Certifying the spin gap of a C₁₂H₁₂ non-Kekulé diradical with one square in the Pariser–Parr–Pople model

The molecule is C₁₂H₁₂, with the SMILES [CH2]C=CC=CC([CH2])=CC1=CC=C1. Its 12 carbons, numbered in that order, have one π orbital each, and the 12 bonds are 1–2–…–7, 8–9–10–11–12, 6–8 and 9–12. The Hamiltonian is H = −t Σ hᵢⱼ + U Σ nᵢ↑nᵢ↓ + Σ Vᵢⱼ(nᵢ − 1)(nⱼ − 1), where hᵢⱼ = Σσ (c†ᵢσ cⱼσ + h.c.) hops along a bond. Here t = 2.4 eV and U = 8 eV. The geometry is idealized as flat, with bonds of 1.4 Å, regular rings, radial bonds from the rings and 120° angles in the chains; 1–2–3–4, 2–3–4–5, 3–4–5–6, 4–5–6–8, 5–6–8–9 and 6–8–9–12 are trans. The last sum has each pair of atoms once. At r Å apart, Vᵢⱼ is the screened form U/(2√(1 + 0.6117r²)) rounded to 0.01 eV, which at the shortest distances gives 2.70 eV at 1.40 Å, 2.17 eV at 1.98 Å and 1.87 eV at 2.42 Å.

For 12 π electrons in this finite lattice model, E(S) is the lowest energy with total spin S. Which spin lies lowest, and by how much?

Bounds are rounded outwards (lower ones down, upper ones up). Gaps and ratios come from the rounded numbers.

The Hückel levels are ±5.352, ±4.534, ±3.726, ±2.173, ±1.146 and 0 (twice) eV, so 12 free electrons leave an open shell, with two in the two orbitals at 0 eV. That level is spanned by |1⟩ − |3⟩ + |5⟩ − |7⟩ and |10⟩ − |12⟩, which share no atom. Atoms 1, 3, 5, 7, 8, 10 and 12 form one sublattice, against five in the other, so Ovchinnikov's rule suggests S = 1. The table has the first four of the seven possible spins.

S | multiplets | free electrons | E(S) ≤ (Lanczos vector)
0 | 226,512 | −33.86 | −21.359
1 | 382,239 | −33.86 | −21.425
2 | 196,625 | −31.57 | −19.947
3 | 44,044 | −27.22 | −17.195

The trial states suggest Δ = E(0) − E(1) ≈ 0.066 eV, but a positive lower bound on Δ needs a lower bound on E(0) above −21.425 eV. We minimize ⟨H⟩ over moments for which ⟨A†B⟩ is a positive semidefinite matrix, and verify the dual solution in interval arithmetic. The sector enters as ⟨A†Z⟩ = 0 for Z = Σnᵢ − 12 and the total Sᶻ − S and S⁺, which annihilate a multiplet's top state. Moments are averaged over particle–hole conjugation. Rung 0 draws A and B from 1, cᵢσ, nᵢ, nᵢ↑nᵢ↓, cᵢ↑cᵢ↓ and the spins Sᵢ, and each later rung adds a family, all together with adjoints, spin-rotated images and i ↔ j.

rung | added | moments | seconds | E(0) ≥ | E(1) ≥ | Δ ≥ | Δ ≤
0 | – | 311 and 552 | 0.4 | −33.863 | −33.863 | −12.438 | 12.504
1 | nᵢ↓cᵢ↑ on the 12 atoms | 408 and 750 | 0.6 | −24.442 | −23.938 | −3.017 | 2.579
2 | c†ᵢσ cⱼσ′ and cᵢσ cⱼσ′ on the 12 bonds | 876 and 1865 | 5.8 | −23.450 | −22.899 | −2.025 | 1.540
3 | Sᶻᵢcⱼ↑ + S⁻ᵢcⱼ↓ on the 12 bonds | 1220 and 2553 | 14 | −22.243 | −22.067 | −0.818 | 0.708
4 | nᵢcⱼ↑ on the 12 bonds | 1772 and 3669 | 38 | −22.112 | −21.968 | −0.687 | 0.609

No rung proves Δ > 0: the last leaves 0.753 eV between the bounds on E(0), which is 11 times the expected gap. The differences of each rung's two lower bounds, −0.504, −0.551, −0.176 and −0.144 eV from rung 1 on, are only estimates, and rungs 1, 2, 3 and 4 have the sign opposite to the trial states'.

Fixing Sᶻ = 0 alone could never prove this order, since the triplet has such a component too. At rung 2 the bound with no condition on the spin is −23.468 eV, against −23.450 eV for S = 0.

Some uncertified moments at rung 4, beside the trial states', are:

moment | S = 0, optimum | S = 0, trial | S = 1, optimum | S = 1, trial
⟨Sᶻ₁⟩ | 0.000 | 0.000 | 0.155 | 0.174
⟨Sᶻ₂⟩ | 0.000 | 0.000 | −0.043 | −0.067
⟨Sᶻ₃⟩ | 0.000 | 0.000 | 0.144 | 0.187
⟨Sᶻ₄⟩ | 0.000 | 0.000 | −0.043 | −0.082
⟨Sᶻ₅⟩ | 0.000 | 0.000 | 0.140 | 0.188
⟨Sᶻ₆⟩ | 0.000 | 0.000 | −0.038 | −0.067
⟨Sᶻ₇⟩ | 0.000 | 0.000 | 0.206 | 0.200
⟨Sᶻ₈⟩ | 0.000 | 0.000 | 0.061 | 0.084
⟨h₁₂⟩ | 1.411 | 1.458 | 1.418 | 1.472
⟨h₂₃⟩ | 1.032 | 0.987 | 1.028 | 0.971
⟨h₃₄⟩ | 1.190 | 1.149 | 1.178 | 1.178
⟨h₄₅⟩ | 1.214 | 1.238 | 1.215 | 1.211
⟨h₅₆⟩ | 0.953 | 0.872 | 0.951 | 0.898
⟨h₆₇⟩ | 1.238 | 1.381 | 1.216 | 1.330
⟨h₆₈⟩ | 0.889 | 0.757 | 0.908 | 0.803
⟨h₈₉⟩ | 1.341 | 1.427 | 1.312 | 1.385
electrons per orbital at −2.173 | 1.857 | 1.847 | 1.854 | 1.846
electrons per orbital at −1.146 | 1.735 | 1.787 | 1.696 | 1.744
electrons per orbital at 0.000 | 1.000 | 1.000 | 1.000 | 1.000
electrons per orbital at 1.146 | 0.265 | 0.213 | 0.304 | 0.256

For the plain Hubbard model on the same graph, in units of t, the first rungs give these lower bounds on Δ.

model | E(1) ≤ | E(0) ≤ | difference | rung 1 | rung 2 | rung 3
Hubbard, U = 1t | −11.531 | −11.527 | 0.004 | −0.371 | −0.366 | −0.126
Hubbard, U = 2t | −9.428 | −9.410 | 0.018 | −0.765 | −0.731 | −0.258
Hubbard, U = 4t | −6.533 | −6.468 | 0.065 | −1.238 | −1.149 | −0.410